Choosing N-representability conditions beyond P, Q and G: 8 electrons in 7 orbitals of cyclopropenone with its O–C2 bond stretched to 1.35 Å

Cyclopropenone (C₃H₂O, SMILES O=C1C=C1, with its heavy atoms numbered from the left), with its O–C2 bond stretched from 1.19 to 1.35 Å. Bond lengths in Å: C2–C3, C2–C4 1.43. We keep 8 electrons in 7 localized RHF/6-31G orbitals, and freeze the other 20. Filled in the mean field: 1 = s(O), 2 = π(O–C2), 3 = π(C2–C3–C4), 4 = σ(O–C2). Empty: 5 = σ*(O–C2), 6 = π*(C3–C4), 7 = π*(O–C2).

H = Σ h_pq E_pq + ½ Σ (pq|rs)(E_pq E_rs − δ_qr E_ps), where E_pq = a_p†a_q + b_p†b_q, and a and b annihilate up and down electrons. Our bounds are for this finite model, defined by these rounded integrals, with h_pq = h_qp, (pq|rs) = (qp|rs) = (rs|pq) and all others zero. Repulsion integrals under 8 were replaced by their mean field. All energies are in millihartree.
h11 = −4376, h22 = −3803, h33 = −2385, h44 = −4526, h55 = −3431, h66 = −1865, h77 = −2932, h14 = −408, h15 = −140, h23 = −195, h27 = −475, h37 = 373, h45 = −480
(11|11) = 849, (11|22) = 639, (11|33) = 197, (11|44) = 541, (11|55) = 581, (11|66) = 176, (11|77) = 394, (22|22) = 612, (22|33) = 241, (22|44) = 580, (22|55) = 576, (22|66) = 212, (22|77) = 432, (33|33) = 428, (33|44) = 287, (33|55) = 287, (33|66) = 442, (33|77) = 360, (44|44) = 790, (44|55) = 723, (44|66) = 242, (44|77) = 507, (55|55) = 711, (55|66) = 244, (55|77) = 505, (66|66) = 498, (66|77) = 322, (77|77) = 504
(12|12) = 99, (14|14) = 27, (15|15) = 58, (17|17) = 36, (23|23) = 12, (24|24) = 55, (25|25) = 29, (27|27) = 115, (36|36) = 121, (37|37) = 64, (45|45) = 187, (47|47) = 29, (57|57) = 37, (67|67) = 31
(11|15) = −63, (11|23) = 12, (11|27) = 194, (11|37) = −50, (11|45) = 172, (22|14) = 36, (22|15) = 20, (22|23) = 23, (22|27) = 136, (22|37) = −62, (22|45) = 116, (33|15) = 27, (33|27) = −64, (33|37) = 22, (33|45) = −51, (44|14) = 43, (44|15) = 81, (44|23) = 44, (44|27) = 51, (44|37) = −96, (44|45) = 50, (55|14) = 30, (55|15) = 58, (55|23) = 39, (55|27) = 66, (55|37) = −91, (55|45) = 68, (66|15) = 20, (66|23) = −22, (66|27) = −58, (66|37) = 61, (66|45) = −38, (77|15) = 43, (77|23) = 35, (77|27) = −26, (77|37) = −80, (77|45) = −43
(12|17) = 57, (12|24) = 39, (12|25) = 18, (12|47) = 10, (12|57) = 15, (14|15) = 29, (14|27) = 19, (14|45) = 36, (15|23) = 8, (15|27) = −18, (15|37) = −12, (15|45) = −11, (17|24) = 26, (17|57) = 16, (23|27) = −10, (23|37) = −28, (23|45) = −15, (24|25) = 15, (24|34) = 11, (24|35) = −10, (24|47) = −8, (24|57) = 37, (25|47) = 22, (26|36) = −22, (26|67) = −12, (27|37) = 11, (27|45) = 114, (34|47) = −11, (34|57) = 13, (35|47) = 10, (35|57) = −12, (36|67) = 59, (37|45) = 25, (47|57) = −19

How cheaply can we bound the energy E of the lowest singlet to within 1? The variational 2-RDM (two-electron reduced density matrix) lower bound, or bootstrap, is a semidefinite program. Its unknowns are the one- and two-body moments (expectation values), and it minimizes ⟨H⟩ under conditions that the true state meets. The moments that it finds, the minimizer, need not be those of any state. They can be taken real, and averaged over spin rotations and the changes of orbitals' signs that leave H unchanged. We start with the sum rules ⟨N⟩ = 8, ⟨E_pq N⟩ = 8⟨E_pq⟩ and ⟨S²⟩ = 0, and with ⟨O†O⟩ ≥ 0 for every O that removes two electrons (the P condition), adds two (Q) or moves one (G). At each step we try further conditions, going on to larger ones, up to a limit, if none gains much. We shortlist them by their results, and from that list keep the cheapest that meets the target, or else the cheapest that gains at least nine tenths as much as the best.

For orbital 1, say, α1 = a1†a1, β1 = b1†b1, α1′ = 1 − α1, n1 = E11, m1 = 2 − n1, S1 is its spin, and s1 and d1 project on single and double occupation. A configuration lists the number of electrons in each orbital. The upper bound comes from a truncated configuration-interaction (CI) trial state, here multireference CISD (up to two electrons moved from 2222000, 2202020 or 2022002), at −18035.49. Its main configurations, with their weights rounded down, are 2222000 90.5%, 2202020 2.6%, 2022002 1.6%, 2122001 1.5%, 2121101 1.4%, 2112020 0.55%. We build several such states with the help of full CI, which is affordable here, and pick one with a small error. Full CI also guides the search, by showing how much is left to gain. Numbers are computed in floating point unless they are called proved. Proved bounds are rounded outwards. Unproved energies and gains can be off by 1 in their last digit, as we round them so that they add up. Working uses the printed numbers, an expectation value given without working uses the unrounded moments, and a 0 may be a small number rounded.

Step 1. P, Q and G give −18043.58, which leaves a gap of 8.09. We show a few of the moments, rounded, in units of 10⁻⁴. We mostly pick ones that differ a lot from the trial state's, or that a test below depends on.
moment | meaning | trial state | minimizer
d5 | σ*(O–C2) doubly occupied | 71 | 99
d6 | π*(C3–C4) doubly occupied | 342 | 378
m2m3 | holes in π(O–C2) times holes in π(C2–C3–C4) | 104 | 918
m3n7 | holes in π(C2–C3–C4) times electrons in π*(O–C2) | 121 | 951
S2·S6 | spin correlation of π(O–C2) and π*(C3–C4) | 0 | −74
S5·S7 | spin correlation of σ*(O–C2) and π*(O–C2) | −58 | −76
E73² | a pair from π(C2–C3–C4) to π*(O–C2) | −720 | −1510
Against the trial state, the minimizer changes the terms of H that move no electrons by +13.5. Among the others, it saves most on moving a pair from π(C2–C3–C4) to π*(O–C2) (−5.1), then two electrons from π(O–C2) and σ(O–C2) to σ*(O–C2) and π*(O–C2) (−3.8), then an electron from π(C2–C3–C4) to π*(O–C2) (−3.8).
With K = n5 + n6 + n7 electrons excited, ⟨K(K − 1)⟩/⟨K⟩ would be 1 for double excitations alone. It is 1.00 in the trial state and 1.98 in the minimizer, whose excitations come in larger bunches.

To find the numbered tests, we scan thousands of simple inequalities at the minimizer, and pick a few that it breaks, favouring short ones with a large estimated gain.

(1) The spin of σ*(O–C2) can't pair fully with σ(O–C2) and π*(O–C2) at once. They have spin j ≤ 1, and its product with a spin ½ is at least −(j + 1)/2. So S5·(S4 + S7) ≥ −s5.
⟨s5 + S4·S5 + S5·S7⟩ = 168 + (−109) + (−76) = −17, which is impossible. The trial state gives 22.7. Mixing in 17/39.7 ≈ 43% of the trial state would repair it, so alone it can close at most that much of the gap.

(2) W = 5 S2·S6 − 3 S5·S6 vanishes unless π*(C3–C4) has an unpaired electron. If only orbital 2 has one too, W ≥ −15/4, and if only 5 has, W ≥ −¾. If both have, W is ½ in the quartet and −4 or 3 in the doublets. So W ≥ −4 s6.
⟨4 s6 + 5 S2·S6 − 3 S5·S6⟩ = 4(70) + 5(−74) − 3(10) = −120, which is impossible. The trial state gives 0.

Erdahl's T1 condition is ⟨O†O + OO†⟩ ≥ 0 for any sum O of products of three annihilators. The three-body terms cancel. T2 is like T1, but for products of a creator followed by two annihilators. Braces limit O to some orbitals. Three sets in braces give the orbitals for each of O's three factors. Doublet or quartet limits O to that spin. We can ask that a few orbitals have a positive reduced density matrix, with only the electron numbers and spins that the other orbitals can complete. Its higher moments are new unknowns, shared with any other condition on those orbitals.
A condition's cost is its number of Lagrange multipliers: one for an equation or inequality, and r(r + 1)/2 for each spin block with r rows, which makes 3724 for P, Q and G. Its least eigenvalue is that of its matrix at the current minimizer, in the moments' units, with a row for each distinct product of operators. Its gain is the rise in the bound when we add it and solve again. A density matrix has a row for each allowed state. Higher moments are chosen to make the least eigenvalue as large as possible, even where kept conditions share them.
To search for good orbitals for a type of condition, we estimate the gains of many choices, solve with up to three of the most promising, and list the best. Other candidates may just take the orbitals of a numbered test. In all we solve with 12 conditions, and list 7.
condition | cost | least eigenvalue | gain
(1) alone | 1 | – | 0.04
density matrix of {2,5,6} | 105 | −2.5 | 0.24
density matrix of {3,6,7} | 105 | −12 | 2.22
(2) for every choice of orbitals | 210 | – | 0.14
T2 on {3,6,7}†{3}{2,6,7} | 216 | −49 | 0.94
T1 on {3,5,6,7} | 220 | −82 | 1.34
quartet T2 on {2,3,6,7} | 300 | −140 | 2.62
We keep quartet T2 on {2,3,6,7}, and the gap falls to 5.47.

Step 2.
moment | meaning | trial state | minimizer
d5 | σ*(O–C2) doubly occupied | 71 | 98
m3m4 | holes in π(C2–C3–C4) times holes in σ(O–C2) | 20 | 138
m3n7 | holes in π(C2–C3–C4) times electrons in π*(O–C2) | 121 | 233
n5n6 | electrons in σ*(O–C2) times electrons in π*(C3–C4) | 21 | 145
E72E54 | electrons from π(O–C2) to π*(O–C2) and from σ(O–C2) to σ*(O–C2) | −2218 | −2377
⟨K(K − 1)⟩/⟨K⟩ is 1.27, against 1.00 in the trial state.

(3) X = α6 + α7 − α3′ takes integer values, so X(X − 1) ≥ 0.
⟨½X(X − 1)⟩ = ⟨α3′ − α3′α6 − α3′α7 + α6α7⟩ = 360 − 331 − 63 + 21 = −13, which is impossible. The trial state gives 0.4.

(4) The spin of π(O–C2) can couple to σ*(O–C2) only while that holds one electron, and S2·S5 is −¾ in a singlet and ¼ in a triplet. So S2·S5 ≤ ¼ s5.
⟨¼ s5 − S2·S5⟩ = ¼(170) − 49 = −6.5, which is impossible. The trial state gives 9.7. So alone it can close at most 6.5/16.2 ≈ 40% of the gap.

(5) This tests the spins and occupations of π(C2–C3–C4), π*(C3–C4) and π*(O–C2) with the T1 operators u = a3a6b7 and v = b3a6a7, writing (u,v) for ⟨u†v + vu†⟩.
(u,u) = ⟨α3α6β7 + α3′α6′β7′⟩ = ⟨α3′ − α3′α6 − α3′β7 + α6β7⟩ = 360 − 331 − 53 + 23 = −1, which is already impossible
(v,v) = ⟨β3α6α7 + β3′α6′α7′⟩ = ⟨β3′ − β3′α6 − β3′α7 + α6α7⟩ = 360 − 331 − 53 + 21 = −3, which is already impossible
(u,v) = ⟨−a3†b7†b3a7⟩ = −10
For O = u + v, (O,O) = −1 + (−3) + 2(−10) = −24, which is impossible. The trial state gives 0.8.

T2′ extends T2 by letting each of its two squares add its own single annihilators, on any of the same orbitals, to O.
We solve with 23 conditions, and list 11.
condition | cost | least eigenvalue | gain
(4) alone | 1 | – | 0.02
T1 on {3}{6}{7} | 4 | −14 | 0.36
(3) for every choice of orbitals | 35 | – | 0.36
T1 on {3,6,7} | 37 | −14 | 0.43
(4) for every choice of orbitals | 42 | – | 0.02
density matrix of {3,6,7} | 105 | −1.1 | 0.56
quartet T2 on {4,5,7}†{4,5}{2,5,7} | 120 | −19 | 0.31
T2′ on {3,6,7} | 606 | −4.8 | 0.19
T2 on {2,5,7}†{5,7}{1,4,5} | 681 | −24 | 0.40
T1 on {2,3,5,6,7} | 875 | −19 | 1.05
T2 on {2,4,5,7}†{1,5}{2,4,7} | 1476 | −20 | 0.56
We keep T1 on {2,3,5,6,7}, and the gap falls to 4.42.

Step 3.
moment | meaning | trial state | minimizer
d6 | π*(C3–C4) doubly occupied | 342 | 360
m3n5 | holes in π(C2–C3–C4) times electrons in σ*(O–C2) | 24 | 164
m4n5 | holes in σ(O–C2) times electrons in σ*(O–C2) | 406 | 475
n5n6 | electrons in σ*(O–C2) times electrons in π*(C3–C4) | 21 | 156
E72E54 | electrons from π(O–C2) to π*(O–C2) and from σ(O–C2) to σ*(O–C2) | −2218 | −2353
⟨K(K − 1)⟩/⟨K⟩ is 1.29, against 1.00 in the trial state.

(6) W = S2·S6 − 2 S5·S6 vanishes unless π*(C3–C4) has an unpaired electron. If only orbital 2 has one too, W ≥ −¾, and if only 5 has, W ≥ −½. If both have, W is −¼ in the quartet and ¼ ± ½√7 in the doublets. So, rounding down, W ≥ −(9/8) s6.
⟨(9/8) s6 + S2·S6 − 2 S5·S6⟩ = (9/8)(18) + (−11) − 2(16) = −22.75, which is impossible. The trial state gives 0.

(7) This tests the amplitude for moving an electron from s(O) to σ(O–C2) with the T1 operators u = a4b4a5, v = a1b4a5, w = b1a4a5 and x = a2b2a5.
(u,u) = ⟨α4β4α5 + α4′β4′α5′⟩ = ⟨α5 + α4′β4′ − α4′α5 − β4′α5⟩ = 181 + 69 − 156 − 82 = 12
(v,v) = ⟨α1β4α5 + α1′β4′α5′⟩ = ⟨α5 + α1′β4′ − α1′α5 − β4′α5⟩ = 181 + 6 − 28 − 82 = 77
(w,w) = ⟨β1α4α5 + β1′α4′α5′⟩ = ⟨α5 + β1′α4′ − β1′α5 − α4′α5⟩ = 181 + 6 − 17 − 156 = 14
(x,x) = ⟨α2β2α5 + α2′β2′α5′⟩ = ⟨α5 + α2′β2′ − α2′α5 − β2′α5⟩ = 181 + 217 − 49 − 77 = 272
(u,v) = ⟨−a4†a1β4′ + a4†a1α5⟩ = −11 + 48 = 37
(u,w) = ⟨b4†b1α4′ − b4†b1α5⟩ = 11 − 21 = −10
(u,x) = ⟨a4†b4†b2a2⟩ = 45
(v,w) = ⟨−a1†b4†b1a4⟩ = 0
(v,x) = ⟨a1†b4†b2a2⟩ = −14
(w,x) = ⟨−a4†b1†b2a2⟩ = 14
For O = 6u − 3v + 2w − x, (O,O) = 36(12) + 9(77) + 4(14) + 272 − 36(37) + 24(−10) − 12(45) − 12(0) + 6(−14) − 4(14) = −799, which is impossible. The trial state gives 226.

We solve with 17 conditions, and list 9.
condition | cost | least eigenvalue | gain
(6) alone | 1 | – | 0.02
(7) with any coefficients | 10 | −15 | 0.14
T1 on {5}{2,4}{1,2,4} | 42 | −15 | 0.14
density matrix of {4,5,7} | 105 | −0.94 | 0.29
(6) for every choice of orbitals | 210 | – | 0.02
T1 on {1,2,4,5} | 220 | −16 | 0.21
T2 on {2,3,5,7}†{5}{1,2,4,5} | 484 | −17 | 0.27
quartet T2 on {1,2,4,5,7} | 1275 | −26 | 1.03
T2 on {2,4,5,7}†{1,5}{2,4,7} | 1476 | −14 | 0.47
We keep quartet T2 on {1,2,4,5,7}, and the gap falls to 3.39.

Step 4.
moment | meaning | trial state | minimizer
m3m4 | holes in π(C2–C3–C4) times holes in σ(O–C2) | 20 | 199
m3n5 | holes in π(C2–C3–C4) times electrons in σ*(O–C2) | 24 | 280
n5n6 | electrons in σ*(O–C2) times electrons in π*(C3–C4) | 21 | 269
E54² | a pair from σ(O–C2) to σ*(O–C2) | −1468 | −1583
E72E54 | electrons from π(O–C2) to π*(O–C2) and from σ(O–C2) to σ*(O–C2) | −2218 | −2284
Against the trial state, the minimizer changes the terms of H that move no electrons by +8.5. Among the others, it saves most on moving a pair from σ(O–C2) to σ*(O–C2) (−2.1), then two electrons from π(O–C2) and σ(O–C2) to σ*(O–C2) and π*(O–C2) (−1.5), then an electron from π(O–C2) to π*(O–C2) (−1.4).
⟨K(K − 1)⟩/⟨K⟩ is 1.35, against 1.00 in the trial state.

We solve with 19 conditions, and list 8.
condition | cost | least eigenvalue | gain
density matrix of {1,4,5} | 105 | −0.14 | 0.05
T1 on {1,4,5,7} | 220 | −3.4 | 0.05
quartet T2 on {2,3,4,5,7}†{2,5,7}{4,5,7} | 465 | −12 | 0.10
density matrix of {1,4,5,7} | 902 | −0.15 | 0.40
T2 on {1,3,4,5}†{4,5}{2,3,7} | 1476 | −5.8 | 0.18
T2 on {2,4,5,7}†{1,5}{2,4,7} | 1476 | −1.8 | 0.01
T1 on {1,2,3,4,5,7} | 2695 | −26 | 0.81
quartet T2 on {1,2,4,5,7}†{1,3,4,5,7}{2,3,4,5,7} | 2850 | −18 | 0.82
The last addition has cut the gain of T2 on {2,4,5,7}†{1,5}{2,4,7} from 0.47 to 0.01. We keep T1 on {1,2,3,4,5,7}, and the gap falls to 2.58.

Step 5.
moment | meaning | trial state | minimizer
m3m4 | holes in π(C2–C3–C4) times holes in σ(O–C2) | 20 | 77
m3n5 | holes in π(C2–C3–C4) times electrons in σ*(O–C2) | 24 | 97
m3n7 | holes in π(C2–C3–C4) times electrons in π*(O–C2) | 121 | 192
E54² | a pair from σ(O–C2) to σ*(O–C2) | −1468 | −1565
E72E54 | electrons from π(O–C2) to π*(O–C2) and from σ(O–C2) to σ*(O–C2) | −2218 | −2288
⟨K(K − 1)⟩/⟨K⟩ is 1.15, against 1.00 in the trial state.

Three-positivity is ⟨O†O⟩ ≥ 0 for every O with terms of degree one and three, with the three-body moments as new unknowns.
We solve with 13 conditions, and list 7.
condition | cost | least eigenvalue | gain
density matrix of {1,4,5,7} | 902 | −0.13 | 0.28
three-positivity on {1,4,6} | 1094 | −2.9 | 0.00
T1 on {1,2,3,4,6,7} | 2695 | −1.2 | 0.02
T2 on {1,2,3,4,5,7}†{1,5,7}{4,5,7} | 4236 | −4.7 | 0.10
all of T1 | 6958 | −3.3 | 0.13
T2 on {1,2,3,4,5,7}†{4,5,7}{1,2,4,5,7} | 9486 | −7.6 | 0.32
T2′ on {1,2,3,4,5,7}†{2,5,7}{1,4,5,7} | 10263 | −13 | 0.78
We keep T2′ on {1,2,3,4,5,7}†{2,5,7}{1,4,5,7}, and the gap falls to 1.80.

Step 6.
moment | meaning | trial state | minimizer
n6 | electrons in π*(C3–C4) | 684 | 723
m2n6 | holes in π(O–C2) times electrons in π*(C3–C4) | 165 | 211
n6n7 | electrons in π*(C3–C4) times electrons in π*(O–C2) | 46 | 78
E72 | an electron from π(O–C2) to π*(O–C2) | −1462 | −1474
E54² | a pair from σ(O–C2) to σ*(O–C2) | −1468 | −1530

We solve with 8 conditions, and list 6.
condition | cost | least eigenvalue | gain
three-positivity on {1,4,5} | 1094 | −1.6 | 0.03
quartet T2 on {1,2,3,4,5,7} | 4095 | −3.6 | 0.08
all of T1 | 6958 | −2.3 | 0.08
T2′ on {2,3,4,6,7} | 10455 | −4.6 | 0.13
quartet T2 | 10878 | −4.4 | 0.09
all of T2 | 69874 | −8.7 | 0.97
We keep all of T2, and the gap falls to 0.83.

These six additions cost 85282, and meet the target. Leaving out each addition in turn would lose 0.00, 0.02, 0.00, 0.00, 0.00 and 0.97. So T2′ on {1,2,3,4,5,7}†{2,5,7}{1,4,5,7}, the costliest that the target can spare, could now be dropped, which would save 10263 and leave a gap of 0.83. For comparison, P, Q and G would leave 2.76 with all of T1 at a cost of 6958, or 0.85 with all of T2′ at a cost of 74781.

For the conditions that we kept, the Lagrange multipliers write H as a constant plus terms with nonnegative expectation values (a sum-of-squares certificate, too long to print). Rounding them and the trial state, checking in exact arithmetic and rounding the result outwards proves −18036.33 ≤ E ≤ −18035.49.
Evaluating the certificate in the trial state shows where the remaining gap is, rounded so as to add up: 0.05 in P, 0.03 in Q, 0.08 in G, 0.01 in T1 on {2,3,5,6,7}, 0.01 in T1 on {1,2,3,4,5,7} and 0.65 in all of T2. The other conditions have under 0.01 each. Full CI gives −18036.02, so 0.53 of the gap is the trial state's own error.